Stability against breakup of charges (−1, +1, +3, −3) of masses (3, 2, 1.5, 1) in a plane

Four point charges move in a continuous plane, with H = Σ pᵢ²/2mᵢ + Σᵢ<ⱼ qᵢqⱼ/rᵢⱼ and ħ = 1. Particles 1 to 4 have charges −1, +1, +3, −3 and masses 3, 2, 1.5, 1. E is the bottom of the spectrum, at zero total momentum. Labels such as 12 name groups of particles. Is there a bound state, and by how much?

All bounds are rounded outwards (lower ones down, upper ones up), with T and the required −V rounded up. Percentages come from the printed numbers and, except the first trial function's, are rounded down.

By the HVZ theorem the continuum starts at the lowest breakup into two fragments. A trial energy proves binding only against lower bounds on those. A fragment with no attraction counts as 0, and a pair with attraction −g/r and ν = 1/mᵢ + 1/mⱼ has −2g²/ν. Triples are bounded below by a verified local energy (Barta) or by their pairs. Upper bounds come from Gaussians or from their own breakups. Rounded outwards:
12: g = 1, ν = 5/6, energy −2.4
13: g = 3, ν = 1, energy −18
24: g = 3, ν = 1.5, energy −12
34: g = 9, ν = 5/3, energy −97.2
123: [−18.028, −18.000], not shown to be below its pair 13
124: [−12.021, −12.000], not shown to be below its pair 24
134: [−97.534, −97.200], not shown to be below its pair 34
234: [−97.464, −97.200], not shown to be below its pair 34

The breakups are:
fragments | their charges | energy
12 + 34 | 0, 0 | −99.6
234 + 1 | +1, −1 | [−97.464, −97.200]
134 + 2 | −1, +1 | [−97.534, −97.200]
13 + 24 | +2, −2 | −30
123 + 4 | +3, −3 | [−18.028, −18.000]
124 + 3 | −3, +3 | [−12.021, −12.000]
14 + 23 | −4, +4 | 0
The lowest is 12 + 34.

A first trial function is exp(−Σ aᵢⱼrᵢⱼ²), with a₁₂ = 2.2, a₁₃ = 0.095, a₂₄ = 0.042, a₃₄ = 46 and the rest zero. Its kinetic energy is Σaν ≈ (2.2 × 5/6 + 0.095 × 1 + 0.042 × 1.5 + 46 × 5/3) ≈ 78.7. Each ⟨1/r⟩ is √(2π/Ω), where Ω is the pair's resistance in a network of conductances aᵢⱼ: Ω₁₂ = 0.4486, Ω₁₃ = 7.343, Ω₁₄ = 7.352, Ω₂₃ = 7.517, Ω₂₄ = 7.525, Ω₃₄ = 0.02173. The potential energy is −3.742 − 3 × 0.9250 + 3 × 0.9245 + 3 × 0.9143 − 3 × 0.9138 − 9 × 17.00 ≈ −156.7. The total, about −78.0, is 22% short of −99.600.

Sums of such Gaussians, with every aᵢⱼ locally optimized as a random search adds terms, under a growing cap on their widths, give in ball arithmetic the upper bounds U. Margins are relative, and rounded down.
Gaussians | U | margin below −99.600 | seconds
1 | −78.2 | −21.5% | 0.06
3 | −97.7 | −1.91% | 0.2
8 | −99.3 | −0.302% | 0.6
20 | −99.561 | −0.0392% | 1.2
60 | −99.668 | 0.0682% | 2.4
200 | −99.695 | 0.0953% | 10

U first passes −99.600 with 60 Gaussians. The system is bound, by at least 0.0950. A separate splitting of H into triples gives E ≥ −101.53, so the binding energy is at most 1.93.

In the last trial state (⟨1/r⟩ is rounded so as to raise the energy, and ⟨r⟩ is uncertified):
pairs | qᵢqⱼ | ⟨1/r⟩ | ⟨r⟩ | ⟨r⟩ of the pair alone
12 | −1 | 4.8188 | 0.411 | 0.417
13 | −3 | 2.1989 | 1.14 | 0.167
14 | +3 | 1.9765 | 1.14 | –
23 | +3 | 1.8033 | 1.16 | –
24 | −3 | 1.9196 | 1.16 | 0.250
34 | −9 | 21.506 | 0.0932 | 0.0926
Its potential energy is thus V ≤ −199.38, and its kinetic energy is found to be T ≤ 3.4186/m₁ + 3.0875/m₂ + 58.411/m₃ + 58.072/m₄. For other masses the same state, best dilated, gives E ≤ −V²/(4T). That proves binding if it's below each breakup whose fragments don't have opposite charges, since a 1/r tail binds any that do. For example:
change | T | E ≤ | those breakups ≥ | verdict
m₁ × 0.8 | 99.981 | −99.39 | −99.39 (12 + 34) | undecided
m₁ × 1.25 | 99.469 | −99.91 | −99.81 (12 + 34) | bound
m₂ × 0.8 | 100.09 | −99.29 | −99.29 (12 + 34) | undecided
m₂ × 1.25 | 99.388 | −99.99 | −99.93 (12 + 34) | bound
m₃ × 0.8 | 109.44 | −90.80 | −90.77 (12 + 34) | bound
m₃ × 1.25 | 91.908 | −108.13 | −108.06 (12 + 34) | bound
m₄ × 0.8 | 114.22 | −87.00 | −86.93 (12 + 34) | bound
m₄ × 1.25 | 88.082 | −112.82 | −112.86 (12 + 34) | undecided
At the original masses it's enough that −V ≥ 199.30 > √(4 × 99.696 × 99.600). The repulsions add up to at most 11.34 and can only raise thresholds, so they could all be 0.70% stronger.